Borromean windows of AABB and its parts, in soft-core wells

Particles move in the three-dimensional continuum at zero total momentum, with H = Σkᵢpᵢ² + gΣxᵢⱼ v(rᵢⱼ), p = −i∇ and v(r) = 1.5 exp(−(r/0.7)²) − exp(−r²). Here k = ħ²/2m is 1 for A and 1/2 for B, and x is 0 for AA, 1 for AB and 0 for BB. Like particles are bosons. For AAB, ABB and AABB, numbered as written, bound the critical g above which H has negative spectrum. Which can be bound while none of their parts is?

Bounds are rounded outwards (lower ones down, upper ones up), which can only narrow a proved window. The table's ratios come from the printed bounds, and are also rounded outwards.

Counting nodes at zero energy shows that p² + gv first binds at g₀ ∈ [7.2314, 7.2315]. So a pair binds at g₀(kᵢ + kⱼ)/x, which is in [10.847, 10.848] for AB.
If the kinetic energy T is at least Σaᵢⱼpᵢⱼ², with each pᵢⱼ conjugate to rᵢⱼ, then H ≥ 0 for g ≤ g₀ min(a/x). The naive shares (kᵢ + kⱼ)/(number of bodies − 1) drop each pair's overall motion, and Hall and Post's (kᵢ + kⱼ)(mᵢ + mⱼ)/Σm do not. Better still, take a simplex with squared edges Dᵢⱼ, put (Dⱼₗ − Dᵢₗ)/2Dᵢⱼ of each spectator's pₗ into pᵢⱼ, match T whenever pᵢ = −pⱼ and the rest vanish, and tune D until a is nearly proportional to x. Shares and their equations are exact rationals, used unrounded, and decimals of a/x are rounded down. In the other direction, a trial state has negative energy above g = ⟨T⟩/⟨−Σxv⟩.

AAB. For AB, the naive a/x = 3/4 gives 5.423, and Hall and Post's 9/8 gives 8.135. Edges D₁₂ = 43 and D₁₃ = 26 give p₁₂ = (p₁ − p₂)/2 and p₁₃ = (p₁ − p₃)/2 − (17/52)p₂. Matching needs
a₁₂ + 1.3676 a₁₃ ≈ 2
(1/4) a₁₂ + 1.0300 a₁₃ ≈ 1.5
so T ≈ 0.01236 p₁₂² + 1.453 (p₁₃² + p₂₃²). Now a/x ≥ 1.453, and nothing binds up to 10.507.

ABB. For AB, the naive a/x = 3/4 gives 5.423, and Hall and Post's 9/10 gives 6.508. Edges D₁₂ = 17 and D₂₃ = 21 give p₁₂ = (p₁ − p₂)/2 + (2/17)p₃ and p₂₃ = (p₂ − p₃)/2. Matching needs
1.1462 a₁₂ + (1/4) a₂₃ ≈ 1.5
0.7630 a₁₂ + a₂₃ ≈ 1
so T ≈ 1.308 (p₁₂² + p₁₃²) + 0.001811 p₂₃². Now a/x ≥ 1.308, and nothing binds up to 9.458.

AABB. For AB, the naive a/x = 1/2 gives 3.615, and Hall and Post's 3/4 gives 5.423. Edges D₁₂ = 71, D₁₃ = 52 and D₃₄ = 50 give p₁₂ = (p₁ − p₂)/2, p₁₃ = (p₁ − p₃)/2 − (19/104)p₂ − (1/52)p₄ and p₃₄ = (p₃ − p₄)/2. Matching needs
a₁₂ + 1.8643 a₁₃ ≈ 2
(1/4) a₁₂ + 1.3970 a₁₃ + (1/4) a₃₄ ≈ 1.5
0.9246 a₁₃ + a₃₄ ≈ 1
so T ≈ 0.001982 p₁₂² + 1.072 (p₁₃² + p₁₄² + p₂₃² + p₂₄²) + 0.009116 p₃₄². Now a/x ≥ 1.071, and nothing binds up to 7.744.

Sums of correlated Gaussians (their number and time in brackets) give upper bounds. A cluster also has negative spectrum once any part of it does, which gives the better upper bound 10.848 for AAB (from AB). The last column is the critical g relative to the g at which one of the cluster's pairs first binds, so it is at most 1.
cluster | critical g ≥ | ≤, small basis | ≤, large basis | ratio
AAB | 10.507 | 10.876 (8, 0.2 s) | 10.855 (32, 1 s) | [0.968, 1.000]
ABB | 9.458 | 10.597 (8, 0.1 s) | 10.498 (32, 1.1 s) | [0.871, 0.968]
AABB | 7.744 | 9.413 (10, 0.3 s) | 9.365 (48, 5.5 s) | [0.713, 0.864]
For AAB no window below the pair's 10.847 is proved. ABB is bound with no bound part for 10.498 < g ≤ 10.847. AABB is bound with no bound part for 9.365 < g ≤ 9.458.